The ground-state spin of V₁₅ as a triangle between two hexagons

Sites 1, 3, 5, 7, 9, 11, 13, 14, 15 are V⁴⁺ (s = 1/2); sites 2, 4, 6, 8, 10, 12 are V³⁺ (s = 1). H = Σ J Sᵢ·Sⱼ over 24 bonds (model values, cm⁻¹):
J = 200 on 1–3, 1–5, 3–5, 7–9, 7–11, 9–11
J = 60 on 1–6, 2–3, 2–13, 4–5, 4–14, 6–15, 7–12, 8–9, 8–13, 10–11, 10–14, 12–15
J = 20 on 1–2, 3–4, 5–6, 7–8, 9–10, 11–12
Without diagonalizing, which total spin from 1/2 to 21/2 has the least energy E(S)? M is the total Sᶻ.

Bounds are rounded outwards (lower ones down, upper ones up) unless marked “about”. Differences and the percentage come from the printed bounds.

Lieb–Mattis fails on the loop 1–2–3–1, with its 3 antiferromagnetic bonds. A best collinear state turns 3, 4, 6, 9, 10, 12, 13 down and frustrates 1–2, 1–5, 3–4, 7–8, 7–11, 9–10, for an energy −720 + 2×140 = −440 and |M| = 1/2. A matrix-product state certifies E(1/2) ≤ −781.12. Any sector with a lower bound above that is out.

Split H − 170M into solvable pieces, whose minima add up to a lower bound. S(A) sums the spins on the sites A, and a ⊗ b → c gives the sizes of two spins and of their sum. M′ is a piece's own M:
  30 S₁·S₆ − 45M′ is least at 1/2 ⊗ 1 → 1/2: 30×(−1) − 45×(1/2) = −52.5; likewise S₂·S₃, S₄·S₅, S₇·S₁₂, S₈·S₉ and S₁₀·S₁₁
  50 S₂·S₁₃ − 75M′ is least at 1 ⊗ 1/2 → 1/2: 50×(−1) − 75×(1/2) = −87.5; likewise S₄·S₁₄, S₆·S₁₅, S₈·S₁₃, S₁₀·S₁₄ and S₁₂·S₁₅
  10 S₂·S(3,13) − 10M′ is least at 1 ⊗ 1 → 0: 10×(−2) − 10×0 = −20; likewise S₄·S(5,14), S₆·S(1,15), S₈·S(9,13), S₁₀·S(11,14) and S₁₂·S(7,15)
  10 S(1,2,3)² − 40M′ is least at spin 1: 10×2 − 40×1 = −20; likewise S(1,5,6)², S(3,4,5)², S(7,8,9)², S(7,11,12)² and S(9,10,11)²
  90 S(1,3,5)² − 35M′ is least at spin 1/2: 90×0.75 − 35×(1/2) = 50; likewise S(7,9,11)²
Bonds in several pieces get their full J: 180 + 20 = 200 on 1–3; 30 + 20 + 10 = 60 on 1–6; 50 + 10 = 60 on 2–13 (and bonds equivalent by symmetry). The pieces' fields total 45 + 2×40 + 35 + 10 = 170 on 1, 3, 5, 7, 9, 11; 75 + 45 + 40 + 10 = 170 on 2, 4, 6, 8, 10, 12; 2×75 + 2×10 = 170 on 13, 14, 15. Subtract the squares' s(s+1) terms, 615. The sum is −6×52.5 − 6×87.5 − 6×20 − 6×20 + 2×50 − 615 = −1595, so at M = S, E(S) ≥ −1595 + 170S. That reaches −781.12 at S ≈ 4.79, and excludes S ≥ 11/2.

A moment bound minimizes ⟨H⟩ requiring only ⟨O†O⟩ ≥ 0 for spin polynomials O of a given degree (at degree 3, scalars and vectors on connected sites), and that S² acts as S(S+1) in the moments used. Optimality adds two facts about a sector's lowest state: ⟨[H, Sᵢ·Sⱼ×Sₖ]⟩ = 0, and ⟨[O, [H, O]]⟩ ≥ 0 for O = Σ c Sᵢ·Sⱼ. Certified bounds on E(S) (costs are for S = 1/2), with a dash where one wasn't run:
S | multiplets | degree 1 (19 moments, <0.1 s) ≥ | degree 2 (806, 2 s) ≥ | + optimality (806, 3 s) ≥ | + degree 3 (2318, 13 s) ≥ | trial ≤
1/2 | 8025 | −1276.35 | −797.39 | −793.45 | −784.47 | −781.12
3/2 | 12,954 | −1262.20 | −795.54 | −791.92 | −780.43 | −776.05
5/2 | 13,536 | −1236.67 | −787.98 | −783.81 | −764.90 | –
7/2 | 10,776 | −1196.18 | −756.92 | – | – | –
9/2 | 6819 | −1134.90 | −677.39 | – | – | –
The spins not listed are already excluded.

Degree 1 removes none; degree 2 removes S = 7/2 and 9/2; optimality removes none; degree 3 removes S = 3/2 and 5/2. E(1/2) is enclosed to 3.35 cm⁻¹ (0.43% of 781.12). So the ground state has S = 1/2, as the collinear state suggests. The lowest level of another spin lies between −780.43 + 781.12 = 0.69 and −776.05 + 784.47 = 8.42 cm⁻¹ higher. In H − hM, no higher spin crosses before h = 0.69 cm⁻¹, about 0.74 T at g = 2 (0.9337 cm⁻¹ per tesla).

Uncertified, symmetrized ⟨Sᵢ·Sⱼ⟩ at S = 1/2 in the last relaxation (trial state in brackets), for one bond of each symmetry class: 0.10 (0.10) on 1–2, −0.23 (−0.23) on 1–3, −0.73 (−0.73) on 1–6, −0.73 (−0.72) on 2–13.